Bound states of a waveguide junction with three leads

· · · A →
· B · C ·
← D E F G
· ↓ · H ·

A to H are unit squares. Each arrow continues its row or column to infinity. With hard walls, bound the eigenvalues λₙ of −∇² below the continuum.

Bounds are rounded outwards (lower ones down, upper ones up). Gaps and binding energies come from the printed numbers.

The leads are 1 wide, so the continuum's edge is π² = 9.869604. Hersch's method gives each shared border its own number p, and adds p∫ψ² over that border to the energy on one side and −p∫ψ² on the other, which changes nothing in total. Each piece then separates into intervals with these Robin coefficients at their ends (∞ at walls), and λ₁ is at least the lowest piece's level. The table gives each interval's two coefficients and its ground state, with rounded constants and coordinates measured within the piece, and adds up the exact levels, each rounded down.

piece | x ends: ground state | y ends: ground state | level ≥
A | (∞, 2.03): sin(2.29x) | (−0.8, ∞): sin(0.759(1−y)) | 5.26 + 0.57 = 5.83
B | (∞, ∞): sin(πx) | (−2.1, ∞): sinh(2.03(1−y)) | 9.86 − 4.12 = 5.74
C | (∞, ∞): sin(πx) | (−2, 0.8): cosh(2.03(1−y) + 0.42) | 9.86 − 4.13 = 5.73
D | (2.03, 1.6): cos(1.66x − 0.89) | (2.03, 2.1): cos(1.74y − 0.86) | 2.73 + 3.02 = 5.75
E | (−1.6, −1.5): cosh(2.02(1−x) − 0.95) | (∞, ∞): sin(πy) | −4.10 + 9.86 = 5.76
F | (1.5, 2.1): cos(1.65x − 0.74) | (2.1, 2): cos(1.74y − 0.88) | 2.70 + 3.01 = 5.71
G | (−2.1, ∞): sinh(2.03(1−x)) | (∞, ∞): sin(πy) | −4.12 + 9.86 = 5.74
H | (∞, ∞): sin(πx) | (∞, −2.1): sinh(2.03y) | 9.86 − 4.12 = 5.74

The leads at A and D, with p = −2.03, have π² − 2.03² ≥ 5.74. So λ₁ ≥ 5.71.

Cutting off a lead 1.5 widths down with a Robin wall of coefficient κ leaves a tail that costs at least its threshold minus κ². So λₙ is at least the smaller of that and the cut region's n-th level, which finite elements bound by Lehmann–Goerisch. The same functions, with tails that decay at the rate κ, give upper bounds. Binding is the edge minus the upper bound.

n | κ | lower | upper | binding/edge | gap/binding
1 | 1.868 | 6.37815 | 6.37829 | 35.4% | 0.0040%
2 | 1.765 | 6.75140 | 6.75156 | 31.6% | 0.0051%
3 | 0.7497 | 9.30708 | 9.30726 | 5.70% | 0.032%

Neumann cuts at the arrows' tails leave level 4 at or above 11.79, so exactly three levels lie below the edge. The maps give the trial probabilities in percent (uncertified), with the sign of ψ, or ± where both signs matter.

n = 1, with 8% in the leads:
 ·  · <1  ·
 4  ·  4  ·
35 12 31  3
 ·  ·  3  ·

n = 2, with 9% in the leads:
  ·   ·  <1   ·
 −4   ·  +5   ·
−33  ±4 +37  +4
  ·   ·  +4   ·

n = 3, with 34% in the leads:
  ·   · +48   ·
 <1   · +15   ·
 <1  <1  −2  <1
  ·   ·  −1   ·